A sum of squares for the transverse-field Ising model on an infinite chain of period two

Each site has a spin ½ with Pauli matrices X, Y, Z, and a string is a product of these. H is the sum of h over all shifts of the site numbers by multiples of 2. Enclose the ground-state energy per cell, e₀, for
  (a) h = Z₁Z₂ + 4Z₂Z₃ − 3X₁ − X₂
  (b) h = 3Z₁Z₂ − 3Z₂Z₃ − X₁ − X₂
  (c) h = −2Z₁Z₂ − Z₂Z₃ − 4X₁ − 4X₂

Bounds are rounded outwards (lower ones down, upper ones up). Unless stated otherwise, percentages come from the rounded numbers as printed.

(a) Giving each term its own lowest eigenvalue, e₀ ≥ −9. The aim is to write the energy as a constant plus squares A†A, whose means cannot be negative. H is unchanged by shifts. Average the ground state over them, and write ≃ between operators that then have equal means. In A†A, two strings with real coefficients leave a cross term only if they commute, and a relative factor i reverses that. Take
  A₁ = 8 + 9Z₂Z₃ − 5iY₂Z₃ − 4iY₃Z₄
    A₁†A₁ = 186 + 144Z₂Z₃ − 90X₂ − 72Z₂X₃Z₄
  A₂ = 6Z₃Z₄ + 2X₃ − 5iY₃Z₄ + 4Z₂Z₄
    A₂†A₂ = 81 − 60X₃ + 48Z₂Z₃ + 20Z₃Z₄ + 16Z₂X₃Z₄ ≃ 81 − 60X₁ + 48Z₂Z₃ + 20Z₁Z₂ + 16Z₂X₃Z₄
Let W = 2A₁†A₁ + 9A₂†A₂, and compare it with the energy term by term:
operator | coefficient in W | in 180h
Z₁Z₂ | 9·20 = 180 | 180
Z₂Z₃ | 2·144 + 9·48 = 720 | 720
X₁ | 9·(−60) = −540 | −540
X₂ | 2·(−90) = −180 | −180
Z₂X₃Z₄ | 2·(−72) + 9·16 = 0 | 0
1 | 2·186 + 9·81 = 1101 | 0
So 180h ≃ W − 1101. As ⟨W⟩ ≥ 0, e₀ ≥ −367/60 ≥ −6.1167.

For an upper bound, take the state (unnormalized, with Z = 1 on ↑), repeated every two sites:
  |↑↑⟩ + |↑↓⟩ + 7|↓↑⟩ + 2|↓↓⟩ on sites 2 and 3, with ⟨X₂⟩ = 18/55, ⟨Z₂⟩ = −51/55, ⟨X₃⟩ = 6/11, ⟨Z₃⟩ = 9/11, ⟨Z₂Z₃⟩ = −9/11
A term's mean is the product of its parts' means in the blocks. This gives ⟨h⟩ = (9/11)·(−51/55) + 4·(−9/11) − 3·(6/11) − 18/55 = −3627/605 ≤ −5.9950.

Hence −6.1167 ≤ e₀ ≤ −5.9950, a gap of 2.0% of the trial energy's depth below the spectrum's mean (at 0). A ring of 12 sites gives −6.009 (uncertified). Of the unrounded lower bound's slack in that ring, in shares rounded to add up, the squares in turn hold 79%, 21%.

(b) Term by term, e₀ ≥ −8. Average as before. Take
  A₁ = 3 − X₃ − iZ₁Y₂ − iY₂Z₃ + 3Z₃Z₅
    A₁†A₁ = 21 − 6X₃ + 18Z₃Z₅ + 2Y₂Y₃ + 2Z₁Z₃ ≃ 21 − 6X₁ + 20Z₁Z₃ + 2Y₂Y₃
  A₂ = 10 + 6Z₁Z₂ − 4Z₂Z₃ − X₁ − 2X₂ + iZ₂Y₃
    A₂†A₂ = 158 + 120Z₁Z₂ − 80Z₂Z₃ − 20X₁ − 40X₂ − 48Z₁Z₃ + 8X₁Z₂Z₃ − 8X₃ + 4X₁X₂ − 4Y₂Y₃ ≃ 158 + 120Z₁Z₂ − 80Z₂Z₃ − 28X₁ − 40X₂ − 48Z₁Z₃ + 8X₁Z₂Z₃ + 4X₁X₂ − 4Y₂Y₃
  A₃ = 2Z₄Z₅ − 6X₃ + X₄ − 6iZ₂Y₃
    A₃†A₃ = 77 − 24X₃Z₄Z₅ − 12X₃X₄ − 72Z₂Z₃ ≃ 77 − 24X₁Z₂Z₃ − 12X₁X₂ − 72Z₂Z₃
Let W = 6A₁†A₁ + 3A₂†A₂ + A₃†A₃:
operator | in W | in 120h
Z₁Z₂ | 3·120 = 360 | 360
Z₂Z₃ | 3·(−80) − 72 = −312 | −360
X₁ | 6·(−6) + 3·(−28) = −120 | −120
X₂ | 3·(−40) = −120 | −120
Z₁Z₃ | 6·20 + 3·(−48) = −24 | 0
Y₂Y₃ | 6·2 + 3·(−4) = 0 | 0
X₁Z₂Z₃ | 3·8 − 24 = 0 | 0
X₁X₂ | 3·4 − 12 = 0 | 0
1 | 6·21 + 3·158 + 77 = 677 | 0
So 120h ≃ W − 677 − 48Z₂Z₃ + 24Z₁Z₃. As ⟨W⟩ ≥ 0 and no string's mean exceeds 1 in size, e₀ ≥ (−677 − 48 − 24)/120 = −749/120 ≥ −6.2417.

For an upper bound, start from the uniform mixture with Z₁Z₂ = −1, Z₂Z₃ = 1, repeated every two sites. With c = cos θ and s = sin θ, U = exp(iθG/2) has U†PU = cP + i·sPG if P anticommutes with G. Apply U, with all its repeats, in turn for
  G = Z₁Y₂, c₁ = 40/41, s₁ = 9/41
  G = Y₁Z₂, c₂ = 40/41, s₂ = 9/41
Only products of the fixed strings have nonzero means in the starting state, so ⟨Z₁Z₂⟩ = −c₁c₂ = −1600/1681, ⟨Z₂Z₃⟩ = c₁c₂ = 1600/1681, ⟨X₁⟩ = c₁s₂ = 360/1681, ⟨X₂⟩ = s₁c₂ = 360/1681. This gives ⟨h⟩ = 3·(−1600/1681) − 3·(1600/1681) − 360/1681 − 360/1681 ≤ −6.1392.

Hence −6.2417 ≤ e₀ ≤ −6.1392, a gap of 1.7% of the trial energy's depth below the spectrum's mean (at 0). A ring of 12 sites gives −6.168. The squares hold 36%, 11%, 30%, and the leftover terms 23%.

(c) Term by term, e₀ ≥ −11. Average as before. Take
  A₁ = 8 − 8X₃ − 2iZ₃Y₄ − Z₁Z₃
    A₁†A₁ = 133 − 128X₃ − 16Z₁Z₃ + 32Y₃Y₄ ≃ 133 − 128X₁ − 16Z₁Z₃ + 32Y₁Y₂
  A₂ = 4Z₁ − 9Z₂ + 2Z₃ − 2iY₁ + 8iY₂
    A₂†A₂ = 169 − 72Z₁Z₂ + 16Z₁Z₃ − 16X₁ − 36Z₂Z₃ − 144X₂ − 32Y₁Y₂
Let W = A₁†A₁ + A₂†A₂:
operator | in W | in 36h
Z₁Z₂ | −72 | −72
Z₂Z₃ | −36 | −36
X₁ | −128 − 16 = −144 | −144
X₂ | −144 | −144
Z₁Z₃ | −16 + 16 = 0 | 0
Y₁Y₂ | 32 − 32 = 0 | 0
1 | 133 + 169 = 302 | 0
So 36h ≃ W − 302. Thus e₀ ≥ −151/18 ≥ −8.3889.

For an upper bound, take the state, repeated every two sites:
  4|↑↑⟩ + 3|↑↓⟩ + 3|↓↑⟩ + 4|↓↓⟩ on sites 1 and 2, with ⟨X₁⟩ = ⟨X₂⟩ = 24/25, ⟨Z₁⟩ = ⟨Z₂⟩ = 0, ⟨Z₁Z₂⟩ = 7/25
This gives ⟨h⟩ = −2·(7/25) − 4·(24/25) − 4·(24/25) = −8.24.

Hence −8.3889 ≤ e₀ ≤ −8.24, a gap of 1.8% of the trial energy's depth below the spectrum's mean (at 0). A ring of 12 sites gives −8.312. The squares hold 59%, 41%.